Lowest energy at 3 flux quanta per cell in a rectangular lattice with plane group pm

A spinless charge in the infinite plane has H = (−i∇ − A)² + V, with

V = −0.3 C₁ − 0.3 C₂ − 0.5 C₃
C₁ = cos y
C₂ = sin y
C₃ = cos x sin y

The coordinates are the phases bᵢ·r of the cell's reciprocal basis, so ∇² = ∂x² + 1.5∂y², with energies in units of ħ²b₁²/2m. Reciprocal vectors G = (h, j) have integer entries, and |G|² = h² + 1.5j². Lengths are in units of 1/b₁. The field B = curl A is uniform, and B times the cell's area is 2π × 3. Bound the bottom E₀ of the spectrum.

Bounds are rounded outwards (lower ones down, upper ones up) unless marked ≈, and the factors exp(−X/2) and √(1 − exp(−X)) below are rounded up. Percentages come from the printed numbers.

The cell's area is 4π²/√1.5, so B ≈ 0.5847726, and without V the Landau levels are (2n + 1)B. Term by term V ≥ −(0.3×1 + 0.3×1 + 0.5×1) = −1.1, and subdividing the cell proves V ≥ v = −0.855. Hence E₀ ≥ B + v ≥ −0.271. By the diamagnetic inequality, E₀ is also at least its value with no field, which plane waves put above −0.085. To mix the two, let K = (−i∇ − A)² ≥ B and write H = 0.7K + (0.3K + V). The bracket is at least the bottom of −0.3∇² + V, which plane waves put above −0.261. So E₀ ≥ 0.7B − 0.261 ≥ 0.148, better than either.

Let P project on the lowest Landau level. It turns a wave exp(iG·r) into exp(−X/2) times a unitary, with X = |G|²/2B. These are the waves of V and V²:

wave | G² | sum of coefficients' sizes ≤ | X | exp(−X/2) ≤
C₁ | 1.5 | 1 | 1.283 | 0.527
C₂ | 1.5 | 1 | 1.283 | 0.527
C₃ | 2.5 | 1 | 2.138 | 0.344
C₄ = cos x | 1 | 1 | 0.855 | 0.653
C₅ = cos 2x | 4 | 1 | 3.42 | 0.181
C₆ = cos 2y | 6 | 1 | 5.13 | 0.077
C₇ = sin 2y | 6 | 1 | 5.13 | 0.077
C₈ = cos x cos 2y | 7 | 1 | 5.99 | 0.051
C₉ = cos x sin 2y | 7 | 1 | 5.99 | 0.051
C₁₀ = cos 2x cos 2y | 10 | 1 | 8.55 | 0.014

So ‖PVP‖ ≤ 0.3×0.527 + 0.3×0.527 + 0.5×0.344 = 0.4882. Each wave leaks out of the level with amplitude √(1 − exp(−X)), so the squared coupling to higher levels is at most (0.3×0.851 + 0.3×0.851 + 0.5×0.94)² ≤ 0.962. It's also at most ‖PV²P‖, and
V² = 0.1525 + 0.15 C₄ + 0.0625 C₅ − 0.0625 C₆ + 0.09 C₇ − 0.15 C₈ + 0.15 C₉ − 0.0625 C₁₀
makes that at most 0.1525 + 0.15×0.653 + 0.0625×0.181 + 0.0625×0.077 + 0.09×0.077 + 0.15×0.051 + 0.15×0.051 + 0.0625×0.014 ≤ 0.290. The two blocks of H are at least B − 0.4882 ≥ 0.0965 and 3B + v ≥ 0.8993. The 2×2 matrix with that diagonal and squared coupling 0.29 gives E₀ ≥ −0.174, which is no improvement. From above, the level's Gaussian state damps each wave by exp(−X). Centred at (0, 1/3)π, where C₁ ≈ 0.500, C₂ ≈ 0.866 and C₃ ≈ 0.866, it gives E₀ ≤ 0.421.

The unitaries for (1, 0) and (0, 1) commute up to exp(±2πi × 1/3), so they reduce to 3×3 clock and shift matrices, times phases exp(iθ₁) and exp(iθ₂). Now let P keep N levels. At each θ, Ritz's method gives an upper bound. Any E < (2N + 1)B + v is a lower one if no eigenvalue falls below it on subtracting [PV²P − (PVP)²]/[(2N + 1)B + v − E] (Schur). The best state's energy is stationary in θ, so a grid of half-spacing δ misses it by at most ½Σ|V(G)|(|h| + |j|)²δ² ≈ 1.21δ², an allowance that the lower bounds include.

N | (2N + 1)B + v | E₀ ≥ | E₀ ≤ | width/(B − E₀) | allowance for θ | time
1 | 0.90 | 0.154 | 0.337 | 61% | 0.0041 | 0.2 s
2 | 2.07 | 0.261 | 0.317 | 19% | 0.00046 | 0.6 s
4 | 4.41 | 0.2851 | 0.2905 | 1.8% | 5.1×10⁻⁵ | 1.0 s
8 | 9.09 | 0.286505 | 0.286602 | 0.033% | 5.1×10⁻⁵ | 1.5 s
20 | 23.12 | 0.286513 | 0.286565 | 0.017% | 5.1×10⁻⁵ | 4.6 s

So 0.286513 ≤ E₀ ≤ 0.286565, and the lattice lowers the energy by between 0.298207 and 0.298260. The lowest level's upper bound alone finds 83% of the proved 0.298207. At other fields:

flux quanta | B | E₀ | B − E₀
0 | 0 | [−0.085, −0.084] | [0.084, 0.085]
2 | 0.3898 | [0.150, 0.152] | [0.237, 0.240]
3 | 0.5847726 | [0.286513, 0.286565] | [0.298207, 0.298260]
6 | 1.1695 | [0.734, 0.736] | [0.433, 0.436]